Effective mass along ∇x from the ground state's density, in an orthorhombic lattice with space group Pmm2

In the infinite continuum, H = −∇² + (∇²√ρ)/√ρ has ground state √ρ, where

ρ = 1 + 0.2 C₁ − 0.15 C₂ − 0.3 C₃ − 0.3 C₄
C₁ = cos x
C₂ = cos z
C₃ = cos x cos y
C₄ = cos x sin z

The coordinates are the phases of the reciprocal basis vectors, in which ∇² = ∂x² + 1.5∂y² + 2∂z². For small k along ∇x the lowest band is φ|k|². Bound φ = m/m*, which is also a mean-field condensate's superfluid fraction at this density.

Bounds are rounded outwards (lower ones down, upper ones up). Percentages come from the printed numbers.

For periodic u, the state √ρ exp(iκ(x + u)) has energy κ²J, where J = ⟨ρ|∇(x + u)|²⟩ is a mean over the cell. The best u is exact to order κ², so φ = min J. Subdividing the cell proves 0.16 ≤ ρ ≤ 1.84, so φ ≥ 0.16. By Cauchy–Schwarz, any conserved current also gives a lower bound. A uniform one gives φ ≥ 1/⟨1/ρ⟩ ≥ 0.90, and straight streamlines (Leggett) the mean of each line's harmonic mean, φ ≥ 0.92. At fixed x, ρ averages to 1 + 0.2 cos x, so the best u(x) gives the harmonic mean of that, φ ≤ 0.980.

Any u has a residual r = ∇·ρ∇(x + u), and correcting it would lower J by exactly ⟨r (−∇·ρ∇)⁻¹ r⟩. Replacing ρ there by its extremes puts the minimum between J − R/0.16 and J − R/1.84, where R = ⟨r (−∇²)⁻¹ r⟩. These twelve waves are needed, with −∇²f = tf:

wave | t | mean square
f₁ = sin x | 1 | 1/2
f₂ = sin x cos y | 2.5 | 1/4
f₃ = sin x sin z | 3 | 1/4
f₄ = sin x cos z | 3 | 1/4
f₅ = sin 2x | 4 | 1/2
f₆ = sin x cos y cos z | 4.5 | 1/8
f₇ = sin 2x cos y | 5.5 | 1/4
f₈ = sin 2x sin z | 6 | 1/4
f₉ = sin 2x cos y sin z | 7.5 | 1/8
f₁₀ = sin x sin 2z | 9 | 1/4
f₁₁ = sin 2x cos 2y | 10 | 1/4
f₁₂ = sin 2x cos 2z | 12 | 1/4

∇x·∇C₁ = −f₁, ∇x·∇C₂ = 0, ∇x·∇C₃ = −f₂ and ∇x·∇C₄ = −f₃. So u = 0 has r = −0.2 f₁ + 0.3 f₂ + 0.3 f₃ and R = 0.2²×(1/2)/1 + 0.3²×(1/4)/2.5 + 0.3²×(1/4)/3 ≈ 0.03650, giving 0.771 ≤ φ ≤ 0.981, which gains nothing from below. Next vary u in f₁, f₂ and f₃.

−∇·(C₁∇f₁) = f₅
−∇·(C₂∇f₁) = f₄
−∇·(C₃∇f₁) = f₇
−∇·(C₄∇f₁) = f₈
−∇·(C₁∇f₂) = (7/4) f₇
−∇·(C₂∇f₂) = (5/2) f₆
−∇·(C₃∇f₂) = (1/2) f₅ + (5/4) f₁₁
−∇·(C₄∇f₂) = (7/4) f₉
−∇·(C₁∇f₃) = 2 f₈
−∇·(C₂∇f₃) = (5/2) f₁₀
−∇·(C₃∇f₃) = 2 f₉
−∇·(C₄∇f₃) = (1/2) f₅ − (3/2) f₁₂

With coefficients c₁, c₂ and c₃, J = 1 + 0.2 c₁ − 0.15 c₂ − 0.15 c₃ + 0.5 c₁² + 0.625 c₂² + 0.75 c₃². Near its minimum, u = −0.2 f₁ + 0.12 f₂ + 0.1 f₃ has J ≈ 0.9635 and
r = −0.03 f₄ + 0.073 f₅ + 0.045 f₆ − 0.102 f₇ − 0.1 f₈ + 0.123 f₉ + 0.0375 f₁₀ + 0.045 f₁₁ − 0.045 f₁₂.
Then R ≈ 0.00207 (its largest parts being 32% from f₅, 23% from f₇ and 20% from f₈), so 0.950 ≤ φ ≤ 0.963. The best u has the symmetry of ∇x·∇ρ, and all such waves up to a cutoff give:

symmetrized waves in u | J ≤ | φ ≥ | φ ≤ | width/(1 − φ) | time
4 with t ≤ 3 | 0.964 | 0.950 | 0.963 | 33% | 0.9 ms
10 with t ≤ 6 | 0.9618 | 0.9581 | 0.9614 | 8.4% | 0.8 ms
22 with t ≤ 10.5 | 0.9612 | 0.9600 | 0.9611 | 2.8% | 0.8 ms
49 with t ≤ 18 | 0.96096 | 0.96078 | 0.96094 | 0.41% | 1 ms
109 with t ≤ 32.5 | 0.960912 | 0.960891 | 0.960910 | 0.049% | 2 ms
241 with t ≤ 54 | 0.9609063 | 0.9609047 | 0.9609062 | 0.0038% | 4 ms
534 with t ≤ 90.5 | 0.96090582 | 0.96090575 | 0.96090581 | 0.00015% | 14 ms

So 1.04068472 ≤ m*/m ≤ 1.04068480. Second order in ρ − 1 gives 1 − 0.03650, which is provably too high, by about 6.6% of 1 − φ. Along ∇y, φ lies in [0.9856, 0.9857], so that direction is lighter. Along ∇z, φ lies in [0.9720, 0.9721], so that direction is lighter.

Changing the modulation gives:

ρ | second order | certified φ
1 + 0.1 C₁ − 0.075 C₂ − 0.15 C₃ − 0.15 C₄ | 0.9909 | [0.9907, 0.9908]
1 − 0.15 C₂ − 0.3 C₃ − 0.3 C₄ | 0.9835 | [0.9828, 0.9829]
1 + 0.2 C₁ − 0.3 C₃ − 0.3 C₄ | 0.9635 | [0.9611, 0.9612]
1 + 0.2 C₁ − 0.15 C₂ − 0.3 C₄ | 0.9725 | [0.9714, 0.9715]
1 + 0.2 C₁ − 0.15 C₂ − 0.3 C₃ | 0.9710 | [0.9697, 0.9698]